Choosing moments to bound the energy of a seven-site cluster with 10 bonds in the extended Hubbard model

The seven sites have one orbital each, and the 10 bonds are 1–2–3–4–5, 1–4, 1–5, 1–6, 1–7, 2–6 and 3–6. The Hamiltonian is H = −t Σ hᵢⱼ + U Σ nᵢ↑nᵢ↓ + V Σ (nᵢ − 1)(nⱼ − 1), where hᵢⱼ = Σσ (c†ᵢσ cⱼσ + h.c.) hops along a bond. Here t = 1, U = 4 and V = 1.5 on the bonds, so energies are in units of t.

E₀ is the lowest energy of this finite lattice model with six electrons. Which of nine families of constraints raise a lower bound on it most cheaply?

Bounds are rounded outwards (lower ones down, upper ones up). Unless stated otherwise, gaps and percentages come from the printed numbers.

The one-electron levels are −3.169, −1.208, −0.558, 0.309, 1, 1.305 and 2.321, so six free electrons close a shell below a gap of 0.867, at a total of −9.87. With the interaction, the best determinant found, which breaks spin symmetry with |n↑ − n↓| up to 0.74, gives E₀ ≤ −6.8193, and a Lanczos vector of spin 0 over 1225 determinants gives E₀ ≤ −7.4940. Their difference, 0.6747, serves as the correlation energy.

A ground state makes the matrix ⟨A†B⟩ positive semidefinite for A, B in any list of operators, and has ⟨A†(Σnᵢ − 6)⟩ = 0, so the least ⟨H⟩ under these conditions is a lower bound. The first list has 1, cᵢσ, nᵢ, nᵢ↑nᵢ↓, cᵢ↑cᵢ↓, the spins Sᵢ and their adjoints. Averaging over spin rotations and the symmetry (2↔6) leaves 123 unknown moments, and the bound is −10.4707. No state has the optimal moments found. They make site 5 empty, single and double with probabilities p₀ = 0.051, p₁ = 0.949 and p₂ = 0.000, for which Cauchy–Schwarz limits √(⟨h₁₅⟩² + ⟨h₄₅⟩²) to √(8p₁)(√p₀ + √p₂) = 0.62, yet they have √(0.935² + 1.601²) = 1.85.

At site 2 the equations of motion are
  [c₂↑, H] = −c₁↑ − c₃↑ − c₆↑ + 4n₂↓c₂↑ + φc₂↑,
  [n₂↓c₂↑, H] = 4n₂↓c₂↑ + φn₂↓c₂↑ − (n₂↓c₁↑ − S⁻₂c₁↓ + c†₁↓c₂↑c₂↓) − (n₂↓c₃↑ − S⁻₂c₃↓ + c†₃↓c₂↑c₂↓) − (n₂↓c₆↑ − S⁻₂c₆↓ + c†₆↓c₂↑c₂↓),
where φ = 1.5(n₁ − 1) + 1.5(n₃ − 1) + 1.5(n₆ − 1) is the potential of the other sites.
They suggest some of these nine candidates, each taken together with adjoints, spin-rotated images and i ↔ j:
- Hubbard operators: nᵢ↓cᵢ↑ on the 7 sites
- bond hops: c†ᵢσ cⱼσ′ on the 10 bonds
- spin-dressed electrons: Sᶻᵢcⱼ↑ + S⁻ᵢcⱼ↓ on the 10 bonds
- charge-dressed electrons: nᵢcⱼ↑ on the 10 bonds
- electron triples: cᵢ↑cᵢ↓cⱼ↑ on the 10 bonds
- spin twists: Sᵢ×Sⱼ on the 10 bonds
- distant spin dressings: Sᶻᵢcₖ↑ + S⁻ᵢcₖ↓ on the 10 pairs i, k two bonds apart
- two-site density matrices: ρ ⪰ 0 on the 10 bonds
- three-site density matrices: ρ ⪰ 0 on the 17 connected triples

Each round tries every candidate left. The table gives the share of the remaining gap that it closes, and in brackets the moments that it adds. Of those that close at least 2% and a third of the round's largest share, the best per added moment is kept. A row ends when its family is kept. We stop after six rounds. Figures for sets whose bounds aren't printed use unrounded values.

candidate | round 1 | round 2 | round 3 | round 4 | round 5 | round 6
Hubbard operators | 41% (47) | 27% (24)
bond hops | 76% (201) | 67% (186) | 58% (186)
spin-dressed electrons | 0% (186) | 18% (163) | 8% (216) | 18% (175) | 44% (279)
charge-dressed electrons | 43% (180) | 29% (157) | 64% (210) | 31% (169)
electron triples | 1% (169) | 0.5% (153) | 0.1% (153) | 6% (123) | 1% (114) | 0.1% (114)
spin twists | 0% (26) | 2% (26) | 0.1% (26) | 4% (76) | 3% (76) | 1% (46)
distant spin dressings | 0% (177) | 1% (177) | 4% (206) | 13% (171) | 20% (330) | 27% (366)
two-site density matrices | 32% (23)
three-site density matrices | 67% (808) | 52% (785) | 52% (764) | 22% (655) | 30% (568) | 29% (468)

round | added | moments | largest block | seconds for the kept set | E₀ ≥ | gap/correlation energy
1 | two-site density matrices | 146 | 12 | 0.1 | −9.5093 | 299%
2 | Hubbard operators | 170 | 12 | 0.1 | −8.9560 | 217%
3 | bond hops | 356 | 27 | 0.2 | −8.1024 | 90%
4 | charge-dressed electrons | 525 | 27 | 0.3 | −7.9162 | 63%
5 | spin-dressed electrons | 804 | 42 | 0.8 | −7.7300 | 35%
6 | distant spin dressings | 1170 | 56 | 1.7 | −7.6674 | 26%

The spin-dressed electrons work together with the two-site density matrices: they raise the bound by under 0.001 in round 1, but by 0.360 in round 2. Once the bond hops are in, the gain from charge-dressed electrons falls from 0.941 to 0.1862. Leaving one family out of the final set multiplies its gap by 1.02 (two-site density matrices), 2.3 (Hubbard operators), 1.19 (bond hops), 2.5 (charge-dressed electrons), 1.95 (spin-dressed electrons) and 1.36 (distant spin dressings).

Here are some uncertified moments of the optima found, beside the symmetry-averaged trial state's. Spin correlations are left out where the energy needn't fix them yet.

moment | round 1 | round 2 | round 6 | trial state
⟨n₁⟩ | 0.971 | 1.038 | 1.038 | 1.050
⟨n₂⟩ | 0.761 | 0.741 | 0.745 | 0.736
⟨n₃⟩ | 0.901 | 0.977 | 0.933 | 0.934
⟨n₄⟩ | 0.978 | 0.937 | 0.906 | 0.918
⟨n₅⟩ | 0.826 | 0.803 | 0.812 | 0.815
⟨n₁↑n₁↓⟩ | 0.184 | 0.247 | 0.228 | 0.231
⟨n₂↑n₂↓⟩ | 0.044 | 0.074 | 0.073 | 0.080
⟨n₃↑n₃↓⟩ | 0.112 | 0.220 | 0.140 | 0.138
⟨n₄↑n₄↓⟩ | 0.104 | 0.164 | 0.135 | 0.144
⟨n₅↑n₅↓⟩ | 0.047 | 0.089 | 0.077 | 0.086
⟨h₁₂⟩ | 0.634 | 0.615 | 0.581 | 0.578
⟨h₁₄⟩ | 0.547 | 0.545 | 0.517 | 0.521
⟨h₁₅⟩ | 1.058 | 0.900 | 0.838 | 0.835
⟨h₁₇⟩ | 1.290 | 1.297 | 1.227 | 1.262
⟨h₂₃⟩ | 0.928 | 0.890 | 0.851 | 0.875
⟨S₁·S₂⟩ | – | – | −0.039 | −0.037
⟨S₁·S₄⟩ | – | – | −0.011 | −0.009
⟨S₁·S₅⟩ | – | – | −0.103 | −0.101
⟨S₁·S₇⟩ | – | – | −0.274 | −0.287

The mean occupations per one-electron orbital, each rounded on its own, are:

level | round 1 | round 2 | round 6 | trial state
−3.169 | 1.997 | 1.993 | 1.952 | 1.956
−1.208 | 1.992 | 1.927 | 1.856 | 1.896
−0.558 | 1.852 | 1.756 | 1.694 | 1.749
0.309 | 0.018 | 0.221 | 0.284 | 0.231
1.000 | 0.131 | 0.069 | 0.075 | 0.043
1.305 | 0.007 | 0.029 | 0.094 | 0.088
2.321 | 0.004 | 0.003 | 0.045 | 0.036

With the multipliers checked in interval arithmetic, the families kept give −7.6674 ≤ E₀ ≤ −7.4940. For other values of V, here is the bracket with the first list and Hubbard operators, and the share of it that one more family closes.

V | 0 | 0.5 | 1 | 2 | 4
E₀ ≤ | −6.418 | −6.700 | −7.048 | −8.109 | −14.704
E₀ ≥ | −7.011 | −7.610 | −8.321 | −10.666 | −18.056
bond hops | 11% | 42% | 55% | 68% | 64%
spin-dressed electrons | 67% | 36% | 18% | 9% | 7%
charge-dressed electrons | 23% | 49% | 62% | 74% | 78%
electron triples | 0% | 16% | 14% | 13% | 14%
spin twists | 0% | 0% | 0% | 0% | 0%
distant spin dressings | 42% | 23% | 12% | 3% | 1%
two-site density matrices | 10% | 21% | 20% | 21% | 23%
three-site density matrices | 44% | 60% | 62% | 62% | 78%